Is there a gap in a chain of 3 species with biased exchange?

Each site of an infinite chain has the states |0⟩, |1⟩, |2⟩, and H = Σhᵢ, where hᵢ acts on 2 consecutive sites as P₁, the projector on
P₁: |02⟩ − 4|20⟩
Bound Δ, the infimum of the positive spectrum over all finite defects and domain walls between zero-energy states.

All bounds are rounded outwards (lower ones down, upper ones up). The percentage after “at least” comes from the printed bounds, and is rounded down.

The moves conserve the counts N(1) and N(2). Up to period 3, the repeating patterns on which no term acts are 0, 1, 2, 01, 12, 001, 011, 112 and 122.

Upper bounds. H maps a finite defect in such patterns only to other shapes and positions of it, and any positive level among these is at least Δ (z is the Bloch phase per step, tried at ±1). A search of hundreds of defects for low levels gave these examples:
- …111 02 111… and …111 20 111… form a closed class, which stays in place. On it 17H = [[1,−4], [−4,16]]. Here there is 1 zero mode, and the next level is 1.
- …111 002 111…, …111 020 111… and …111 200 111… form a closed class, which stays in place. On it 17H = [[1,−4,0], [−4,17,−4], [0,−4,16]]. Here there is 1 zero mode, and the next level is 13/17.
- …000 2 000… only hops, in steps of 1. On it 17H = 17 − 4z − 4z⁻¹. At z = 1 this is 9/17.

On 3 sites, h₁+h₂ splits the strings on which it acts into connected classes:
002 020 200 (and 1 more with this spectrum): [[1,−4,0], [−4,17,−4], [0,−4,16]]/17, eigenvalues 0, 13/17, 21/17
021 201 (and 1 more with this spectrum): [[1,−4], [−4,16]]/17, eigenvalues 0, 1

On 4 sites, h₁+h₂+h₃ has these classes:
0002 0020 0200 2000 (and 1 more with this spectrum): [[1,−4,0,0], [−4,17,−4,0], [0,−4,17,−4], [0,0,−4,16]]/17, characteristic polynomial x(x − 1)(289x² − 578x + 257), eigenvalues 0, (17 − 4√2)/17, 1, (17 + 4√2)/17
0021 0201 2001 (and 3 more with this spectrum): [[1,−4,0], [−4,17,−4], [0,−4,16]]/17, eigenvalues 0, 13/17, 21/17
0022 0202 0220 2002 2020 2200: [[1,−4,0,0,0,0], [−4,18,−4,−4,0,0], [0,−4,17,0,−4,0], [0,−4,0,17,−4,0], [0,0,−4,−4,33,−4], [0,0,0,0,−4,16]]/17, characteristic polynomial x(x − 1)(289x² − 578x + 257)(289x² − 867x + 546), eigenvalues 0, (17 − 4√2)/17, (51 − √417)/34, 1, (17 + 4√2)/17, …
0102 0120 (and 6 more with this spectrum): [[1,−4], [−4,16]]/17, eigenvalues 0, 1

Lower bounds. Let εₘ be the least nonzero level of m consecutive terms with open ends. Terms more than 1 apart commute, so their products are ≥ 0, and ‖h‖ ≤ 1. Squaring the block and adding its translates, as Knabe did, then gives Δ ≥ (mεₘ − 1)/(m − 1). A semidefinite program also finds a γ for which H² − γH splits into positive m-term pieces and positive distant products, so Δ ≥ γ.
m | largest matrix | εₘ ≥ | in the class of | Knabe | unknowns in the program | γ | seconds
2 | 3 | 13/17 | 002 | 9/17 | 1 | 9/17 | 0.02
3 | 6 | 0.6672 | 0002 | 0.5008 | – | not run | <0.01
4 | 10 | 0.6192 | 00002 | 0.492 | – | not run | 0.02
5 | 20 | 0.5924 | 000002 | 0.4905 | – | not run | 0.04
6 | 35 | 0.5760 | 0000002 | 0.4912 | – | not run | 0.1
7 | 70 | 0.5652 | 00000002 | 0.492 | – | not run | 0.3

A short certificate, checked exactly, is M = {h₁,h₂} + (4/17)h₁ + (4/17)h₂ ≥ 0, with h² = h. The anticommutators have total weight 1 at distance 1, as in H², and farther terms commute and have products ≥ 0. So the translates of M add up to at most H² − (9/17)H, and Δ ≥ 9/17. On each class of connected states on which a term acts, M is
002 020 200 (and 1 more with this spectrum): [[4,−20,16], [−20,100,−80], [16,−80,64]]/289, eigenvalues 0 (×2), 168/289
021 201 (and 1 more with this spectrum): [[4,−16], [−16,64]]/289, eigenvalues 0, 4/17

The certificate meets the last defect's level, so Δ = 9/17 exactly. The level ε₇ exceeds Δ by at least 6.7%.